The critical coupling of a well with an algebraic tail in four dimensions

(a) A particle in four dimensions has H = p² − λv, with ħ = 1, v = y²(1 + 3y³) and y = 1/(1 + r²). Enclose the coupling λ₁ above which it has a negative level.
(b) Enclose the coupling λ₁ above which it has a negative level with angular momentum ℓ = 1. The rest is as in (a).

Bounds are rounded outwards (lower ones down, upper ones up). Gaps and percentages come from the rounded numbers as printed.

(a) The lowest state f is radial. Here ∇²f = f″ + 3f′/r, with weight r³. Below, f, g, h and both sides of the rule for −∇² carry an unwritten factor y, which gives the zero-energy decay. Let G invert f ↦ −∇²f; here −∇² takes yⁿ to (4n + 4)[(n + 2)yⁿ⁺² − nyⁿ⁺¹]. Then 1/λ₁ is the top eigenvalue of the positive Birman–Schwinger operator K = Gv. The trace of K is ∫rv dr/2 = 7/16, so λ₁ ≥ 16/7 > 2.28.

For f > 0 and g = Kf, −∇²g = vf, so Barta's inequality and the Rayleigh quotient of g give inf f/g ≤ λ₁ ≤ ∫vfg/∫vg². Integrals use ∫yⁿ⁺¹/∫yⁿ = n/(n + 2) with that factor squared and the weight, in units of ∫y².

With f = 1, vf = y² + 3y⁵ and g = (1/80)h, where h = 13 + 3y + 3y² + 3y³.
  (13 + 3y + 3y² + 3y³)(f/g − 29/8) = 263/8 − 87y/8 − 87y²/8 − 87y³/8 = (1 − y)(261/8 + 87y/4 + 87y²/8) + 1/4 ≥ 0
  ∫vfh = 13 + 3/2 + 9/10 + 42/5 + 9/7 + 27/28 + 3/4 = 134/5
  ∫vh² = 169 + 39 + 261/10 + 603/5 + 261/7 + 837/28 + 99/4 + 27/5 + 162/55 + 27/22 = 70255/154
So λ₁ ≥ 29/8 > 3.62 and λ₁ ≤ 80·(134/5)/(70255/154) < 4.70.

So 3.62 ≤ λ₁ ≤ 4.70, a gap of 23% of λ₁ itself. Numerically (uncertified) λ₁ ≈ 4.660. On the same scale the lower bounds 2.28 and 3.62 miss it by 51% and 22%, and the upper by 0.86%.

(b) Writing ψ = rYf(r), with Y a spherical harmonic, makes f a radial function in 6 dimensions, with ∇²f = f″ + 5f′/r and weight r⁵. Below, f, g, h and both sides of the rule for −∇² carry an unwritten factor y², which gives the zero-energy decay. Let G invert f ↦ −∇²f; here −∇² takes yⁿ to (4n + 8)[(n + 3)yⁿ⁺² − nyⁿ⁺¹]. The trace of K is ∫rv dr/4 = 7/32, so λ₁ ≥ 32/7 > 4.5.

Integrals use ∫yⁿ⁺¹/∫yⁿ = (n + 1)/(n + 4) with that factor squared and the weight, in units of ∫y².

With f = 1, vf = y² + 3y⁵ and g = (1/480)h, where h = 23 + 6y + 9y² + 12y³.
  (23 + 6y + 9y² + 12y³)(f/g − 19/2) = 523/2 − 57y − 171y²/2 − 114y³ = (1 − y)(513/2 + 399y/2 + 114y²) + 5 ≥ 0
  ∫vfh = 23 + 3 + 18/7 + 405/28 + 15/7 + 9/4 + 24/11 = 3820/77
  ∫vh² = 529 + 138 + 900/7 + 1605/4 + 1755/14 + 261/2 + 1416/11 + 675/22 + 3240/143 + 1080/91 = 6593039/4004
So λ₁ ≥ 19/2 = 9.5 and λ₁ ≤ 480·(3820/77)/(6593039/4004) < 14.5.

So 9.5 ≤ λ₁ ≤ 14.5, a gap of 36% of λ₁ itself. Numerically (uncertified) λ₁ ≈ 14.06. On the same scale the lower bounds 4.5 and 9.5 miss it by 68% and 32%, and the upper by 3.1%.